Kerr modes with frequency doubling on a tetrahedron

The a are boson annihilation operators, with no limit on the numbers n = a†a. Enclose the lowest eigenvalue E₀ of
  (a) H = 2a₁†a₁ + 2a₂†a₂ + 2a₃†a₃ + 2a₄†a₄ + 3a₁†²a₁² + 3a₂†²a₂² + 3a₃†²a₃² + 3a₄†²a₄² − (6a₁ + 6a₂ + 6a₃ + 6a₄ + 3a₂†²a₁ + 3a₃†²a₁ + 3a₄†²a₁ + 3a₃†²a₂ + 3a₄†²a₂ + 3a₄†²a₃ + h.c.)
  (b) H = 2a₁†a₁ + 2a₂†a₂ + 2a₃†a₃ + 2a₄†a₄ + 2a₁†²a₁² + 2a₂†²a₂² + 2a₃†²a₃² + 2a₄†²a₄² − (3a₂†²a₁ + 3a₃†²a₁ + 3a₄†²a₁ + 3a₃†²a₂ + 3a₄†²a₂ + 3a₄†²a₃ + h.c.)
  (c) H = 3a₁†²a₁² + 3a₂†²a₂² + 3a₃†²a₃² + 3a₄†²a₄² − (6a₁ + 6a₂ + 6a₃ + 6a₄ + 2a₂†²a₁ + 2a₃†²a₁ + 2a₄†²a₁ + 2a₃†²a₂ + 2a₄†²a₂ + 2a₄†²a₃ + h.c.)
  (d) H = a₁†a₁ + a₂†a₂ + a₃†a₃ + a₄†a₄ + 2a₁†²a₁² + 2a₂†²a₂² + 2a₃†²a₃² + 2a₄†²a₄² − (4a₁ + 4a₂ + 4a₃ + 4a₄ + a₂†²a₁ + a₃†²a₁ + a₄†²a₁ + a₃†²a₂ + a₄†²a₂ + a₄†²a₃ + h.c.)

Bounds are rounded outwards (lower ones down, upper ones up). Percentages come from the rounded numbers as printed.

(a) With |A|² = A†A, put each term that changes the n's into a square:
  (3/2)|2a₁ − a₂²|² = 6a₁†a₁ + (3/2)a₂†²a₂² − (3a₂†²a₁ + h.c.)
  |3a₁ − a₃²|² = 9a₁†a₁ + a₃†²a₃² − (3a₃†²a₁ + h.c.)
  |3a₁ − a₄²|² = 9a₁†a₁ + a₄†²a₄² − (3a₄†²a₁ + h.c.)
  |3a₂ − a₃²|² = 9a₂†a₂ + a₃†²a₃² − (3a₃†²a₂ + h.c.)
  |3a₂ − a₄²|² = 9a₂†a₂ + a₄†²a₄² − (3a₄†²a₂ + h.c.)
  |3a₃ − a₄²|² = 9a₃†a₃ + a₄†²a₄² − (3a₄†²a₃ + h.c.)
  3|−2 + a₁|² = 12 + 3a₁†a₁ − (6a₁ + h.c.)
  2|−3 + a₂|² = 18 + 2a₂†a₂ − (6a₂ + h.c.)
  3|−2 + a₃|² = 12 + 3a₃†a₃ − (6a₃ + h.c.)
  2|−3 + a₄|² = 18 + 2a₄†a₄ − (6a₄ + h.c.)
Since a†²a² = n(n − 1), what is left is −60 and a function of each whole number n:
  3n₁(n₁ − 1) − 25n₁ ≥ −65, at n₁ = 5
  (3/2)n₂(n₂ − 1) − 18n₂ ≥ −63, at n₂ = 6
  n₃(n₃ − 1) − 10n₃ ≥ −30, at n₃ = 5
  nothing on site 4
The squares are nonnegative, so adding all this gives E₀ ≥ −218.

For an upper bound, take coherent states with α = (2, 2.2, 2.4, 2.6), which replace each a and a† by its α. Then ⟨H⟩ = 2·4 + 2·4.84 + 2·5.76 + 2·6.76 + 3·16 + 3·23.4256 + 3·33.1776 + 3·45.6976 − 12·2 − 12·2.2 − 12·2.4 − 12·2.6 − 6·9.68 − 6·11.52 − 6·13.52 − 6·12.672 − 6·14.872 − 6·16.224 = −183.7056.

Hence −218 ≤ E₀ ≤ −183.7056, a gap of 19% of the trial energy's depth below the vacuum (at 0).

(b) Take
  |3a₁ − a₂²|² = 9a₁†a₁ + a₂†²a₂² − (3a₂†²a₁ + h.c.)
  (3/4)|4a₁ − a₃²|² = 12a₁†a₁ + (3/4)a₃†²a₃² − (3a₃†²a₁ + h.c.)
  (1/2)|6a₁ − a₄²|² = 18a₁†a₁ + (1/2)a₄†²a₄² − (3a₄†²a₁ + h.c.)
  (3/4)|4a₂ − a₃²|² = 12a₂†a₂ + (3/4)a₃†²a₃² − (3a₃†²a₂ + h.c.)
  (3/4)|4a₂ − a₄²|² = 12a₂†a₂ + (3/4)a₄†²a₄² − (3a₄†²a₂ + h.c.)
  (3/4)|4a₃ − a₄²|² = 12a₃†a₃ + (3/4)a₄†²a₄² − (3a₄†²a₃ + h.c.)
What is left is
  2n₁(n₁ − 1) − 37n₁ ≥ −190, at n₁ = 10
  n₂(n₂ − 1) − 22n₂ ≥ −132, at n₂ = 11
  (1/2)n₃(n₃ − 1) − 10n₃ ≥ −55, at n₃ = 10
  2n₄ ≥ 0, at n₄ = 0
So E₀ ≥ −377.

For an upper bound, take coherent states with α = (3, 3.2, 3.4, 3.8). Then ⟨H⟩ = 2·9 + 2·10.24 + 2·11.56 + 2·14.44 + 2·81 + 2·104.8576 + 2·133.6336 + 2·208.5136 − 6·30.72 − 6·34.68 − 6·43.32 − 6·36.992 − 6·46.208 − 6·49.096 = −299.6064.

Hence −377 ≤ E₀ ≤ −299.6064, a gap of 26% of the trial energy's depth below the vacuum (at 0).

(c) Take
  |2a₁ − a₂²|² = 4a₁†a₁ + a₂†²a₂² − (2a₂†²a₁ + h.c.)
  |2a₁ − a₃²|² = 4a₁†a₁ + a₃†²a₃² − (2a₃†²a₁ + h.c.)
  (2/3)|3a₁ − a₄²|² = 6a₁†a₁ + (2/3)a₄†²a₄² − (2a₄†²a₁ + h.c.)
  |2a₂ − a₃²|² = 4a₂†a₂ + a₃†²a₃² − (2a₃†²a₂ + h.c.)
  |2a₂ − a₄²|² = 4a₂†a₂ + a₄†²a₄² − (2a₄†²a₂ + h.c.)
  |2a₃ − a₄²|² = 4a₃†a₃ + a₄†²a₄² − (2a₄†²a₃ + h.c.)
  3|−2 + a₁|² = 12 + 3a₁†a₁ − (6a₁ + h.c.)
  3|−2 + a₂|² = 12 + 3a₂†a₂ − (6a₂ + h.c.)
  3|−2 + a₃|² = 12 + 3a₃†a₃ − (6a₃ + h.c.)
  3|−2 + a₄|² = 12 + 3a₄†a₄ − (6a₄ + h.c.)
What is left is −48 and
  3n₁(n₁ − 1) − 17n₁ ≥ −33, at n₁ = 3
  2n₂(n₂ − 1) − 11n₂ ≥ −21, at n₂ = 3
  n₃(n₃ − 1) − 7n₃ ≥ −16, at n₃ = 4
  (1/3)n₄(n₄ − 1) − 3n₄ ≥ −25/3, at n₄ = 5
So E₀ ≥ −379/3 ≥ −126.3334.

For an upper bound, take coherent states with α = (1.6, 1.8, 1.8, 2). Then ⟨H⟩ = 3·6.5536 + 3·10.4976 + 3·10.4976 + 3·16 − 12·1.6 − 12·1.8 − 12·1.8 − 12·2 − 4·5.184 − 4·5.184 − 4·6.4 − 4·5.832 − 4·7.2 − 4·7.2 = −103.7536.

Hence −126.3334 ≤ E₀ ≤ −103.7536, a gap of 22% of the trial energy's depth below the vacuum (at 0).

(d) Take
  (1/20)|5a₁ − 4a₂²|² = (5/4)a₁†a₁ + (4/5)a₂†²a₂² − (a₂†²a₁ + h.c.)
  (1/6)|3a₁ − 2a₃²|² = (3/2)a₁†a₁ + (2/3)a₃†²a₃² − (a₃†²a₁ + h.c.)
  (1/2)|2a₁ − a₄²|² = 2a₁†a₁ + (1/2)a₄†²a₄² − (a₄†²a₁ + h.c.)
  (1/6)|3a₂ − 2a₃²|² = (3/2)a₂†a₂ + (2/3)a₃†²a₃² − (a₃†²a₂ + h.c.)
  (1/6)|3a₂ − 2a₄²|² = (3/2)a₂†a₂ + (2/3)a₄†²a₄² − (a₄†²a₂ + h.c.)
  (1/6)|3a₃ − 2a₄²|² = (3/2)a₃†a₃ + (2/3)a₄†²a₄² − (a₄†²a₃ + h.c.)
  (2/3)|−3 + 2a₁|² = 6 + (8/3)a₁†a₁ − (4a₁ + h.c.)
  (2/3)|−3 + 2a₂|² = 6 + (8/3)a₂†a₂ − (4a₂ + h.c.)
  (4/15)|−5 + 3a₃|² = 20/3 + (12/5)a₃†a₃ − (4a₃ + h.c.)
  2|−2 + a₄|² = 8 + 2a₄†a₄ − (4a₄ + h.c.)
What is left is −80/3 and
  2n₁(n₁ − 1) − (77/12)n₁ ≥ −53/6, at n₁ = 2
  (6/5)n₂(n₂ − 1) − (14/3)n₂ ≥ −104/15, at n₂ = 2
  (2/3)n₃(n₃ − 1) − (29/10)n₃ ≥ −47/10, at n₃ = 3
  (1/6)n₄(n₄ − 1) − n₄ ≥ −2, at n₄ = 3
So E₀ ≥ −737/15 ≥ −49.1334.

For an upper bound, take coherent states with α = (1.4, 1.4, 1.4, 1.6). Then ⟨H⟩ = 1.96 + 1.96 + 1.96 + 2.56 + 2·3.8416 + 2·3.8416 + 2·3.8416 + 2·6.5536 − 8·1.4 − 8·1.4 − 8·1.4 − 8·1.6 − 2·2.744 − 2·2.744 − 2·3.584 − 2·2.744 − 2·3.584 − 2·3.584 = −39.7712.

Hence −49.1334 ≤ E₀ ≤ −39.7712, a gap of 24% of the trial energy's depth below the vacuum (at 0).